Two-electron density-matrix bounds for triplet CCO with C1–C2–O at 135°, (10e, 8o)

The model geometry, chosen for the triplet, is linear, with these bond lengths in Å: C1–C2 1.36; C2–O 1.16. From there the angle C1–C2–O is set to 135°. H is the Coulomb Hamiltonian of 10 electrons in the 8 natural orbitals of a ³A″ CASSCF/cc-pVDZ solution, with 5 inner orbitals (5 a′) kept full. This finite model is defined by its integrals in double precision, and its lower bounds say nothing about the continuum.

Orbitals (Cs labels; main atomic weights):
1 (a′): σ(C1–C2); C1 2s 38%, C2 2p 31%, C2 2s 17%
2 (a′): in-plane π(C2–O); O 2p 48%, C2 2p 33%
3 (a″): π(C2–O); O 2p 62%, C2 2p 34%
4 (a′): nonbonding; C1 2s 39%, C1 2p 36%
5 (a′): mixed; C1 2p 65%, O 2p 19%
6 (a″): mixed π; C1 2p 67%, O 2p 20%
7 (a′): in-plane π*(C1–C2, C2–O); C1 2p 42%, C2 2p 35%
8 (a″): π*(C1–C2, C2–O); C2 2p 53%, C1 2p 28%

The determinant Φ with occupations |22221100⟩ and unpaired spins up lies at −150.4182 hartree. E is H's lowest triplet eigenvalue, in millihartree (mEh) from there, and −E will be called the correlation energy. How closely does each positivity condition bound E, and what does it forbid?

Energy bounds are rounded outwards (lower ones down, upper ones up). The gaps and percentages that follow come from the printed numbers, and are rounded down where marked ≥.

⟨H⟩ is linear in the one- and two-electron density matrices (the moments), so its minimum under conditions that every state obeys is a lower bound, here certified in interval arithmetic. The minimizing moments are called the optimum. With annihilators a, occupations n = a†a and their total N, ⟨B†B⟩ ≥ 0 for any linear combination B of monomials aa (D), a†a† (Q) or a†a (G). For aaa (T1) or a†aa (T2), the three-electron terms cancel in ⟨B†B + BB†⟩ ≥ 0. With S_z = S = 1, the sum rules are ⟨X(N↑ − 6)⟩ = ⟨X(N↓ − 4)⟩ = ⟨XS₊⟩ = 0 for X = 1 or a†a. They fix 15 ↑↑, 24 ↑↓ and 6 ↓↓ electron pairs, and 1, 8 and 6 hole pairs. The 1,524 distinct moments fill blocks of these sizes.
operators | A′ | A″
D, Q, ΔS_z = 0 | 34 | 30
D, Q, ΔS_z = ±1 | 13 | 15
G, ΔS_z = 0 | 68 | 60
G, ΔS_z = ±1 | 34 | 30
T1, ΔS_z = ±1/2 | 110 | 114
T1, ΔS_z = ±3/2 | 25 | 31
T2, ΔS_z = ±1/2 | 370 | 366
T2, ΔS_z = ±3/2 | 110 | 114

H couples Φ by V = 140 mEh to a function with occupations |21121111⟩ that lies Δ = 1370 above it, so those two alone reach about Δ/2 − √(V² + Δ²/4) = −14. Full CI (762 ³A″ functions) gives a state Ψ with the leading weights |22221100⟩ 0.896, |21121111⟩ 0.0083, |22201120⟩ 0.0079, |22211110⟩ 0.0074, |20221120⟩ 0.0068, |22021102⟩ 0.0062 and occupations 1.994, 1.954, 1.945, 1.941, 1.008, 0.999, 0.093, 0.066. Ψ proves E ≤ −107.937 and is numerically exact, so a lower bound's gap to that is its own slack. Among cheaper upper bounds, CISD (148 functions) gives −98.5, CISDT (450 functions) gives −106.09 and CISDTQ (693 functions) gives −107.904, with excitations counted by orbital occupations.

In the ladder, Pauli caps each spin orbital at one electron. An eigenvalue is the least value of a condition's mean square over B with coefficients of norm 1, and the last column has those below −10⁻⁵ of the next two conditions, at each optimum.
conditions | E ≥ | gap | gap over −E | seconds | eigenvalues
D | −7655 | 7547.063 | 6992% | 1.7 | Q −4.0, G −21
D+Pauli | −5656 | 5548.063 | 5140% | 1.5 | Q −1.0, G −7.3
DQ | −660 | 552.063 | 511% | 1.6 | G −1.4, T1 −0.43
DG | −149.4 | 41.463 | 38% | 1.9 | Q −0.062, T1 −0.062
DQG | −124.16 | 16.223 | 15% | 2.6 | T1 −0.018, T2 −0.026
DQG+T1 | −116.43 | 8.493 | 7.9% | 4.1 | T2 −0.0087
DQG+T2 | −108.937 | 1.000 | 0.93% | 30 | T1 −0.00005
DQG+T1+T2 | −108.937 | 1.000 | 0.93% | 32 | –

D alone lets orbital 1 [σ(C1–C2)] hold 4.24 electrons, and Pauli closes 26% of the D gap.

The D+Pauli optimum violates Q, for example on orbitals 4 [nonbonding] and 6 [mixed π]. For B = a†₄↑a†₆↑, B†B = (1−n₄↑)(1−n₆↑) = 1 − n₄↑ − n₆↑ + n₄↑n₆↑ has the mean 0.004 in Ψ, but −0.733 in that optimum. In all, Q closes 90% of the D+Pauli gap. Imposing this inequality alone gains next to nothing. All of Q on these 2 orbitals gives E ≥ −5648, or 0.2% of the gain from Q.

The DQ optimum violates G, for example on orbitals 2 [in-plane π(C2–O)], 4 [nonbonding], 6 [mixed π] and 8 [π*(C1–C2, C2–O)]. Take B₁ = a†₆↓a₂↓ and B₂ = a†₄↓a₈↓.
rounded mean of | Ψ | DQ
B₁†B₁ = n₂↓(1−n₆↓) = n₂↓ − n₂↓n₆↓ | 0.953 | 0.125
B₂†B₂ = (1−n₄↓)n₈↓ = n₈↓ − n₄↓n₈↓ | 0.003 | −0.012
B₁†B₂ = a†₂↓a₆↓a†₄↓a₈↓ = a†₂↓a†₄↓a₈↓a₆↓ | 0.000 | 0.137
The last column's −0.012 for B₂ is already impossible, and the cross term makes it worse. For B = B₁ − B₂, ⟨B†B⟩ = 0.125 − 0.012 − 2×0.137 = −0.161, against 0.956 in Ψ. In all, G closes 97% of the DQ gap. Imposing this 2×2 block alone gains next to nothing. All of G on these 4 orbitals gives E ≥ −643, or 3.2% of the gain from G.

The DG optimum violates Q, for example on orbitals 5 [mixed] and 6 [mixed π]. For B = a†₅↑a†₆↑, B†B = (1−n₅↑)(1−n₆↑) = 1 − n₅↑ − n₆↑ + n₅↑n₆↑ has the mean 0.007 in Ψ, but −0.012 in that optimum. In all, Q closes 61% of the DG gap. Imposing this inequality alone gives E ≥ −149.2, or 0.8% of the gain from Q. All of Q on these 2 orbitals gives E ≥ −149.2, or 0.8% of that gain.

The DQG optimum violates T1, for example on orbitals 3 [π(C2–O)], 6 [mixed π] and 8 [π*(C1–C2, C2–O)]. For B = a₈↓a₆↓a₃↓ (braces are anticommutators), {B†, B} = n₃↓n₆↓n₈↓ + (1−n₃↓)(1−n₆↓)(1−n₈↓) = 1 − n₃↓ − n₆↓ − n₈↓ + n₃↓n₆↓ + n₃↓n₈↓ + n₆↓n₈↓ has the mean 0.001 in Ψ, but −0.006 in that optimum. In all, T1 closes 48% of the DQG gap. Imposing this inequality alone gives E ≥ −123.96, or 2.6% of the gain from T1. All of T1 on these 3 orbitals gives E ≥ −123.87, or 3.8% of that gain.

The DQG optimum violates T2, for example on orbitals 3 [π(C2–O)], 6 [mixed π] and 8 [π*(C1–C2, C2–O)]. Take B₁ = a†₆↑a₈↓a₃↓ and B₂ = a†₆↑a₆↓a₃↓.
rounded mean of | Ψ | DQG
{B₁†, B₁} = n₃↓(1−n₆↑)n₈↓ + (1−n₃↓)n₆↑(1−n₈↓) = n₆↑ − n₃↓n₆↑ + n₃↓n₈↓ − n₆↑n₈↓ | 0.0169 | 0.0153
{B₂†, B₂} = n₃↓(1−n₆↑)n₆↓ + (1−n₃↓)n₆↑(1−n₆↓) | 0.0170 | 0.0145
{B₁†, B₂} = [n₃↓(1−n₆↑) − (1−n₃↓)n₆↑]a†₈↓a₆↓ = (n₃↓ − n₆↑)a†₈↓a₆↓ | −0.0136 | −0.0170
In the last column the cross term's size exceeds the Cauchy–Schwarz limit √(0.0153×0.0145) = 0.0149. For B = B₁ + B₂, ⟨B†B + BB†⟩ = 0.0153 + 0.0145 − 2×0.0170 = −0.0042, against 0.0067 in Ψ. In all, T2 closes 94% of the DQG gap. Imposing this 2×2 block alone gains next to nothing. All of T2 on these 3 orbitals gives E ≥ −124.01, or 1.0% of the gain from T2.

The DQG+T1 optimum violates T2, for example on orbitals 1 [σ(C1–C2)], 4 [nonbonding], 5 [mixed] and 7 [in-plane π*(C1–C2, C2–O)]. Take B₁ = a†₇↑a₄↓a₁↓, B₂ = a†₄↑a₇↓a₁↓ and B₃ = a†₅↑a₇↓a₁↓.
rounded mean of | Ψ | DQG+T1
{B₁†, B₁} = n₁↓n₄↓(1−n₇↑) + (1−n₁↓)(1−n₄↓)n₇↑ = n₇↑ + n₁↓n₄↓ − n₁↓n₇↑ − n₄↓n₇↑ | 0.9257 | 0.9084
{B₂†, B₂} = n₁↓(1−n₄↑)n₇↓ + (1−n₁↓)n₄↑(1−n₇↓) | 0.0110 | 0.0095
{B₃†, B₃} = n₁↓(1−n₅↑)n₇↓ + (1−n₁↓)n₅↑(1−n₇↓) | 0.0074 | 0.0095
{B₁†, B₂} = −[n₁↓ + (1−n₁↓)]a†₄↑a†₄↓a₇↓a₇↑ = −a†₄↑a†₄↓a₇↓a₇↑ | 0.0875 | 0.0883
{B₁†, B₃} = [n₁↓ + (1−n₁↓)]a†₄↓a†₅↑a₇↓a₇↑ = a†₄↓a†₅↑a₇↓a₇↑ | 0.0558 | 0.0600
{B₂†, B₃} = −[n₁↓n₇↓ − (1−n₁↓)(1−n₇↓)]a†₅↑a₄↑ = (1 − n₁↓ − n₇↓)a†₅↑a₄↑ | 0.0074 | 0.0090
For B = B₁ − 13B₂ + 7B₃, the last column gives ⟨B†B + BB†⟩ = 0.9084 + 169×0.0095 + 49×0.0095 − 26×0.0883 + 14×0.0600 − 182×0.0090 = −0.1144, against 0.3067 in Ψ. In all, T2 closes 88% of the DQG+T1 gap. Imposing this 3×3 block alone gains next to nothing. All of T2 on these 4 orbitals gives E ≥ −116.40, or 0.4% of the gain from T2.

The optima's moments, here and above, are uncertified. In this selection, n with no arrow counts both spins, and S is an orbital's spin.
rounded mean of | Ψ | DQG+T1+T2 | DQG+T1 | DQG | DQ
n₁ | 1.994 | 1.994 | 1.992 | 1.990 | 1.757
n₂ | 1.954 | 1.952 | 1.945 | 1.937 | 1.511
n₃ | 1.945 | 1.943 | 1.936 | 1.935 | 1.552
n₄ | 1.941 | 1.938 | 1.917 | 1.908 | 1.326
n₅ | 1.008 | 1.009 | 1.014 | 1.010 | 1.200
n₆ | 0.999 | 1.000 | 1.012 | 1.019 | 1.305
n₇ | 0.093 | 0.096 | 0.109 | 0.119 | 0.729
n₈ | 0.066 | 0.068 | 0.076 | 0.083 | 0.621
a†₇↑a†₇↓a₄↓a₄↑ | −0.087 | −0.087 | −0.088 | −0.101 | −0.155
a†₇↑a†₇↓a₂↓a₂↑ | −0.080 | −0.081 | −0.095 | −0.102 | −0.115
a†₈↑a†₈↓a₃↓a₃↑ | −0.078 | −0.079 | −0.089 | −0.097 | −0.069
S₅·S₆ | 0.229 | 0.228 | 0.220 | 0.220 | 0.052
S₂·S₇ | −0.007 | −0.007 | −0.005 | −0.004 | 0.039

So −108.937 ≤ E ≤ −107.937. CISD provably holds at least 98.5/124.16 ≥ 79.3% of the correlation energy by DQG, and 98.5/108.937 ≥ 90.4% by DQG+T1+T2.